The low levels of Li₂H₇¹²⁺ as a centred heptagonal pyramid

Nucleus 1 (charge 3) is at (0,0,0); nuclei 2–8 (charge 1) are at height z = 0, 2.5 from the z axis, at azimuths 0°, 360/7°, …, 2160/7°; nucleus 9 (charge 3) is at (0,0,1.5). They are held fixed. An electron in ℝ³, at distances r₁, …, r₉ from them, has H = −½Δ − 3/r₁ − 1/r₂ − … − 1/r₈ − 3/r₉ in atomic units. Which levels lie below −4.96125, and in what order?

Bounds are rounded outwards (lower ones down, upper ones up). Gaps come from the printed bounds.

The point group C₇v makes the sites within {2–8} equivalent. Its 5 symmetry sectors are named here by a function that belongs to each, about the centroid, (s) being the invariant one and φ the azimuth; (x,y), (xy) and (cos 3φ) are 2-fold. The second level of (s) is called 2(s). One s orbital on each of the 9 sites spans 3×(s), (x,y), (xy) and (cos 3φ), and the 27 p orbitals span 4×(s), 5×(x,y), 3×(xy), 3×(cos 3φ) and (sin 7φ).

The table gives the distances Rᵢⱼ and, from their unrounded values, the potential of the other charges Zⱼ and ⟨H⟩ (rounded up) in each nucleus's own 1s orbital.
site | to 1 | to 2–8 | to 9 | Σ Zⱼ/Rᵢⱼ | 1s energy
1 | – | 2.5 (×7) | 1.5 | 4.80 | −9.29
2 | 2.5 | 2.17 (×2), 3.91 (×2), 4.87 (×2) | 2.92 | 4.07 | −4.49
9 | 1.5 | 2.92 (×7) | – | 4.40 | −8.89

By Birman–Schwinger, the levels below −(3.15)²/2 are as many as the eigenvalues above 3.15 of Σ ZᵢPᵢₙ/n, where Zᵢ is site i's charge and Pᵢₙ projects on its shell n of Sturmians (hydrogen orbitals with exponent 3.15) in the inner product of −½Δ + 4.96125. Past shell N, replacing 1/n by 0 can only lower that count, and by 1/(N+1) only raise it. The larger count is finite once 13/(N+1) < 3.15, from N = 4 on. Interval arithmetic gives these numbers of levels in each sector, and of states in all:
N | (s) | (x,y) | others | states | time
2 | ≥1 | ≥0 | ≥0 | ≥1 | 20 ms
3 | ≥1 | ≥0 | ≥0 | ≥1 | 20 ms
4 | 2–8 | 0–4 | 0–3 | 2–22 | 60 ms
6 | 2–5 | 1–2 | 0 | 4–9 | 0.1 s
8 | 3–4 | 1 | 0 | 5–6 | 0.3 s
12 | 4 | 1 | 0 | 6 | 2.7 s
So exactly 6 states, not counting spin, lie below −4.96125.

Moving the exponent from 3.15 until a count changes encloses each level E.
level | N=4 (0.2 s) | N=8 (0.5 s) | N=13 (4.0 s) | functions | last gap/(−E)
1(s) | [−12.7, −6.6] | [−9.90, −8.98] | [−9.58, −9.33] | 679 | 3%
2(s) | [−12.6, −5.7] | [−9.36, −7.83] | [−8.89, −8.52] | 679 | 4%
3(s) | [−7.52, −3.71] | [−5.76, −5.13] | [−5.51, −5.35] | 679 | 3%
4(s) | [−6.41, −3.04] | [−5.28, −4.83] | [−5.199, −5.145] | 679 | 1%
1(x,y) | [−6.76, −4.16] | [−5.81, −5.68] | [−5.790, −5.779] | 1061 | 0.2%
Of 4 pairs of levels in different sectors, these columns order 0, 3 and 4. N = 13 proves 1(s) < 2(s) < 1(x,y) < 3(s) < 4(s).

The first excitation, to 2(s), costs between 0.440 and 1.06.

With all lengths times 0.5, N = 13 gives 1(s) in [−14.761, −14.695], 2(s) in [−11.24, −11.12], 1(x,y) in [−9.3355, −9.3304], 3(s) in [−8.411, −8.373] and 4(s) in [−6.768, −6.741]. So these levels have the same order at both sizes.